The second electron miniband of a GaAs/AlGaAs superlattice with three layers in 12 nm

At zero in-plane momentum, an electron's envelope u(z) has H = −(d/dz) p (d/dz) + V, with p = (38.1/m) meV nm² for a relative mass m. These model layers repeat without end:

layer | material | d (nm) | V (meV) | m
1 | Al0.3Ga0.7As | 2.5 | 250 | 0.092
2 | GaAs | 8 | 0 | 0.067
3 | Al0.1Ga0.9As | 1.5 | 85 | 0.075

Enclose miniband 2 for all Bloch vectors, in meV.

All bounds are rounded outwards (lower ones down, upper ones up). Widths, gaps and percentages come from the printed bounds.

A free (Neumann) cut lets u jump, so it can only lower the levels. A hard (Dirichlet) one forces u = 0, and can only raise them. Neither leaves any dependence on the Bloch vector. Cutting all three interfaces leaves boxes with levels V + p(jπ/d)², from j = 0 if free and j = 1 if hard. Here p ≈ 414, 569, 508 and pπ²/d² ≈ 654, 87.7, 2228. Rounded outwards, the free levels start 0, 85, 87 and the hard ones 88, 351, 790.

Each level is certified by a count. A layer's solution with end values u and w gives ⟨H − E⟩ = a(u² + w²) − 2buw, where q = √(|E − V|/p), a = pq cot qd and b = pq/sin qd (hyperbolic if E < V). Adding these forms gives an exact Schur complement, a cyclic matrix in which neighbouring interfaces couple by −b (the last by +b if u is antiperiodic). So the levels below E number Σ ⌊qd/π⌋, over layers with E > V, plus that matrix's negative pivots (Wittrick–Williams).

By Floquet theory the bottom of miniband 2 is the second antiperiodic level. At E = 127, with p and q unrounded in the later columns:

layer | E − V | q | qd | a | b
1 | −123 | 0.5450 | 1.362 | 257.359 | 123.676
2 | 127 | 0.4726 | 3.781 | 361.651 | −450.567
3 | 42 | 0.2875 | 0.431 | 317.402 | 349.399

From the interface before layer 1, the diagonal is 574.761, 619.010, 679.053 and the corner entry 349.399. These rounded entries have pivots 575, 592, 0.052, of the same signs as the exact ones, so the count is 1 + 0 = 1 and the bottom is above 127.

The top of miniband 2 is the second periodic level. At E = 165.9:

layer | E − V | q | qd | a | b
1 | −84.1 | 0.4506 | 1.127 | 230.44 | 135.18
2 | 165.9 | 0.5401 | 4.321 | 126.74 | −332.27
3 | 80.9 | 0.3991 | 0.599 | 297.22 | 359.77

From the interface before layer 1, the diagonal is 527.66, 357.18, 423.96 and the corner entry −359.77. These rounded entries have pivots 528, 323, −0.068, of the same signs as the exact ones, so the count is 1 + 1 = 2 and the top is below 165.9.

Bisecting on the same count gives the levels for each choice of cut:

cut at | bottom ≥ | top ≤ | excess over the last row's width | time
every interface | 85 | 351 | 584% | –
middle of layer 1 only | 126.80 | 166.59 | 2.3% | 20 ms on average
middle of layer 2 only | 43 | 175 | 239% | –
middle of layer 3 only | 120.7 | 198.8 | 101% | –
no cut | 127.00 | 165.90 | – | 17 ms

With no cut, the bottom is also at most 127.01 and the top at least 165.89, so the width lies in [38.88, 38.90]. Miniband 1 ends in [41.63, 41.64], so the gap below lies in [85.36, 85.38]. Miniband 3 starts in [262.55, 262.56], so the gap above lies in [96.65, 96.67].